One electron on the bare nuclei of C₂H₄Cl₂O (SMILES OCC(Cl)Cl)

The 9 nuclei of C₂H₄Cl₂O are fixed by this idealized Z-matrix, in bohr and degrees:
O1
C2 O1 2.7
C3 C2 2.9 O1 112
Cl4 C3 3.35 C2 111 O1 175
Cl5 C3 3.4 C2 110 O1 −65
H6 O1 1.85 C2 107 C3 65
H7 C2 2.05 O1 108 H6 −60
H8 C2 2.05 O1 107 H6 −175
H9 C3 2.05 C2 111 O1 55
One nonrelativistic electron in ℝ³ has H = −½Δ − Σ Zᵢ/rᵢ in atomic units. We enclose the deepest levels of this ion, C₂H₄Cl₂O⁵⁷⁺.

Bounds are rounded outwards (lower ones down, upper ones up). Percentages come from the printed numbers.

Near a nucleus Z, the other 8 attract by Φ + U₁ + U₂ + …, where the multipole Uₗ has the angular mean square (Mₗrˡ)²/(2l+1), so M₁ is the field. Its 1s level should be near e = −Z²/2 − Φ. Distances are shown rounded, but all sums use them unrounded.
Cl4: Φ = 8/7.60 + 6/5.16 + 6/3.35 + 17/5.48 + 1/8.11 + 1/5.65 + 1/5.45 + 1/4.43 ≈ 7.821, so e ≈ −152.321. The fields, 0.57 from Cl5, 0.53 from C3, 0.23 from C2, 0.14 from O1 and 4 more, combine to M₁ = 1.44; M₂ = 0.271 and M₃ = 0.056.
Cl5: Φ = 8/5.96 + 6/5.17 + 6/3.4 + 17/5.48 + 1/5.14 + 1/5.56 + 1/6.99 + 1/4.49 ≈ 8.114, so e ≈ −152.614. The fields, 0.57 from Cl4, 0.52 from C3, 0.23 from O1, 0.22 from C2 and 4 more, combine to M₁ = 1.43; M₂ = 0.252 and M₃ = 0.051.

Cutting space into disjoint balls and their exterior, with Neumann conditions, lowers every level. For a nucleus alone in a ball of radius d, the slopes of hydrogen's regular s and p solutions at Zd give floors, in units of Z²: Cl (d = 0.9) has its first two levels above −0.501×289 and −0.126×289; O (d = 0.7) has no level under −0.503×64; C (d = 0.7) has no level under −0.522×36; H (d = 0.5) has no level under −3.056. In Cl5's ball the others attract by at most Σ Z/(distance − 0.9) ≈ 8/5.06 + 6/4.27 + 6/2.5 + 17/4.58 + 1/4.24 + 1/4.66 + 1/6.09 + 1/3.59, which rounds up to 10.0. The exterior's potential is harmonic, so it is lowest on some ball's surface. For each ball, here are that attraction, the floors under its first two levels, and the floor under the potential on its surface.
ball | others | first | second | surface
O1 | 12.0 | −44.2 | – | −23.5
C2 | 16.5 | −35.3 | – | −25.1
C3 | 19.1 | −37.9 | – | −27.7
Cl4 | 9.7 | −154.5 | −46.2 | −28.6
Cl5 | 10.0 | −154.8 | −46.5 | −28.9
H9 (the worst H) | 16.5 | −19.6 | – | −18.5
So at most 2 levels lie under ρ = −46.5, set by Cl5's second level, and the ground energy is at least −154.8, against −1682 for the united atom. The balls tried give no ρ a full hartree above the 1s levels of C and O, so those aren't enclosed.

With that count, Temple's lower bound lies about σ²/(−46.5 − e) under the energy of a trial function with variance σ². A plain 1s has σ² ≈ M₁²/Z² + 9M₂²/2Z⁴ + 45M₃²/Z⁶. The factor 1 + Σ Uₗ(1/(lZ²) + r/((l+1)Z)), over l ≤ L, cancels those multipoles and gains about 9M₁²/4Z⁴ + 15M₂²/2Z⁶ + 525M₃²/8Z⁸.
Cl4: σ² ≈ 1.44²/289 + 0.271²/18560 + 0.056²/536390 ≈ 0.0072, and with every remainder bounded it is at most 0.0073, costing 0.0073/106 = 6.9×10⁻⁵. Polarizing gains 5.6×10⁻⁵ + 2.3×10⁻⁸ + 3.0×10⁻¹¹, and leaves σ² ≤ 4.4×10⁻⁶, 3.0×10⁻⁸, 2.3×10⁻⁸ for L = 1, 2, 3.
Cl5: σ² ≈ 1.43²/289 + 0.252²/18560 + 0.051²/536390 ≈ 0.0071, and with every remainder bounded it is at most 0.0071, costing 0.0071/106 = 6.7×10⁻⁵. Polarizing gains 5.5×10⁻⁵ + 2.0×10⁻⁸ + 2.4×10⁻¹¹, and leaves σ² ≤ 3.9×10⁻⁶, 2.8×10⁻⁸, 2.2×10⁻⁸ for L = 1, 2, 3.

Lehmann's method treats the 2 functions together: if (H−λ)(H−ρ) is negative on the span of m of them, m levels lie between λ and ρ. Terms between sites are bounded by Cauchy–Schwarz. This and Ritz's upper bounds take 0.2 s of interval arithmetic. The table has each level's enclosure without polarization, its widths before rounding as L grows, and the best enclosure.
level | near | L=0 | widths at L=1, 2, 3 | best | width/Φ
1 | Cl5 | [−152.613982, −152.613914] | 4×10⁻⁸, 2×10⁻¹⁰, 2×10⁻¹⁰ | [−152.613970138, −152.613970136] | 2×10⁻⁸%
2 | Cl4 | [−152.320812, −152.320742] | 4×10⁻⁸, 3×10⁻¹⁰, 2×10⁻¹⁰ | [−152.320799086, −152.320799085] | 1×10⁻⁸%

The Cl levels spread over at least 0.293, from Cl5 up to Cl4. To more digits Cl4's e is in [−152.3207430, −152.3207429], so level 2 lies between 5.60×10⁻⁵ and 5.62×10⁻⁵ below it. The balls' −154.8 was 1.4% too low.